The magnetization curve of the spin-½ Heisenberg double sawtooth chain

Each cell n ∈ ℤ has spins aₙ, bₙ and cₙ of length ½ (ħ = 1), and

H = H₀ − h Sᶻ_total, with H₀ = Σₙ [aₙ·bₙ + aₙ·cₙ + bₙ·aₙ₊₁ + cₙ·aₙ₊₁ + 1.5 aₙ·aₙ₊₁].

Bound M, the ground state's Sᶻ per cell, for h ≥ 0.

Bounds on energies, M and h are rounded outwards (lower ones down, upper ones up). Widths come from the printed bounds.

Let e(h) be the ground-state energy per cell. At h = 0.8, the translates of

K = a₁·b₁ + a₁·c₁ + b₁·a₂ + c₁·a₂ + 1.5 a₁·a₂ − 0.4 aᶻ₁ − 0.4 aᶻ₂ − 0.8 bᶻ₁ − 0.8 cᶻ₁

add up to H. The sectors of K begin at 2.575 for total Sᶻ = −2 (1 state), −0.325 for −1 (4), −1.724 for 0 (6), −1.925 for 1 (4) and 0.175 for 2 (1). So e(0.8) ≥ −1.925.

Below, L ≤ e comes in the same way from clusters of up to ten spins, with the best added operator that cancels between translates. These are separate certificates, which are not printed, and L(0.8) = −1.684 improves on the bound from K. A matrix-product state with ⟨H₀⟩ ≤ ε and magnetization m (both rounded safely) gives e ≤ U = ε − hm, rounded up. Reversing all spins shows that M ≥ 0 for h > 0. A ground state at h is a trial state at h′, so (h′ − h)M ≤ U(h) − L(h′), and the best h′ on each side gives the last column. A cluster certificate proves M = 1.5 for h > 5.001.

h | ε | m | U | L | proved M
0 | −1.2434 | 0.5 | −1.2434 | −1.2471 | within ±0.51
0.4 | −1.2434 | 0.5 | −1.4434 | −1.4458 | 0.49 to 0.61
0.8 | −1.0824 | 0.7264 | −1.6635 | −1.684 | 0.54 to 0.90
1.2 | −0.9498 | 0.8642 | −1.9868 | −2.02 | 0.75 to 1.01
1.6 | −0.8584 | 0.9302 | −2.3467 | −2.393 | 0.82 to 1.04
2 | −0.7766 | 0.9759 | −2.7284 | −2.792 | 0.88 to 1.07
2.4 | −0.7254 | 1 | −3.1254 | −3.192 | 0.92 to 1.10
2.8 | −0.6302 | 1.0366 | −3.5326 | −3.595 | 0.94 to 1.13
3.2 | −0.5121 | 1.0759 | −3.9549 | −4.003 | 0.97 to 1.17
3.6 | −0.3613 | 1.1202 | −4.394 | −4.434 | 1.00 to 1.23
4 | −0.164 | 1.172 | −4.852 | −4.88901 | 1.06 to 1.28
4.4 | 0.1121 | 1.2376 | −5.3333 | −5.37501 | 1.12 to 1.36
4.8 | 0.5817 | 1.3392 | −5.8464 | −5.87501 | 1.19 to 1.45
5.2 | 1.375 | 1.5 | −6.425 | −6.425 | 1.5

The trial energy −1.2434 − 0.5h exceeds L(0) by at most 0.0037 and L(0.4) by at most 0.0024, so 0.5 − 0.0037/h ≤ M ≤ 0.5 + 0.0024/(0.4 − h) in between. For 0.1 ≤ h ≤ 0.3, this keeps M within 0.463 to 0.524, where 1/2 is 1/3 of saturation. The trial state at h = 0 has, averaged over n, ⟨aᶻₙ⟩ = −0.198, ⟨bᶻₙ⟩ = 0.349, ⟨cᶻₙ⟩ = 0.349, ⟨aₙ·bₙ⟩ = −0.335, ⟨aₙ·cₙ⟩ = −0.335, ⟨bₙ·aₙ₊₁⟩ = −0.335, ⟨cₙ·aₙ₊₁⟩ = −0.335 and ⟨aₙ·aₙ₊₁⟩ = 0.064.

At h = 0.4, the rows 0 and 0.8 give (−1.2471 + 1.4434)/0.4 ≤ M ≤ (−1.4434 + 1.684)/0.4. That interval depends on the cluster (a run of sites in the order a₁, b₁, c₁, a₂, …) as follows.

best of up to three clusters of each length, by the sum of both L | L(0) | L(0.8) | M(0.4) | width, as a part of saturation | time
a₁…a₂ | −1.62501 | −1.925 | 0 to 1.21 | 81% | 0.04 s
a₁…b₂ | −1.544 | −1.92501 | 0 to 1.21 | 81% | 0.06 s
a₁…c₂ | −1.36 | −1.92501 | 0.20 to 1.21 | 67% | 0.09 s
a₁…a₃ | −1.25001 | −1.744 | 0.48 to 0.76 | 19% | 0.1 s
a₁…b₃ | −1.25001 | −1.723 | 0.48 to 0.70 | 15% | 0.3 s
a₁…c₃ | −1.2498 | −1.707 | 0.48 to 0.66 | 12% | 1 s
first table (up to 10 spins) | −1.2471 | −1.684 | 0.49 to 0.61 | 8.0% | 9 s

The rounded table can't prove an exactly flat plateau, but it limits how wide one can be. A state of magnetization M has ⟨H₀⟩ ≥ L + hM for every row of the first table. To be a ground state it must lie at or below every trial energy, which is possible only between the fields listed here for chosen values of M.

M | ⟨H₀⟩ ≥ | lowest h | highest h
0 | −1.2471 | 0 | (−1.2434 + 1.2471)/0.5 ≤ 0.01
1/2 | −1.2458 | 0 | (−1.0824 + 1.2458)/(0.7264 − 0.5) ≤ 0.73
1 | −0.792 | (−0.792 + 0.9498)/(1 − 0.8642) ≥ 1.16 | (−0.3613 + 0.792)/(1.1202 − 1) ≤ 3.59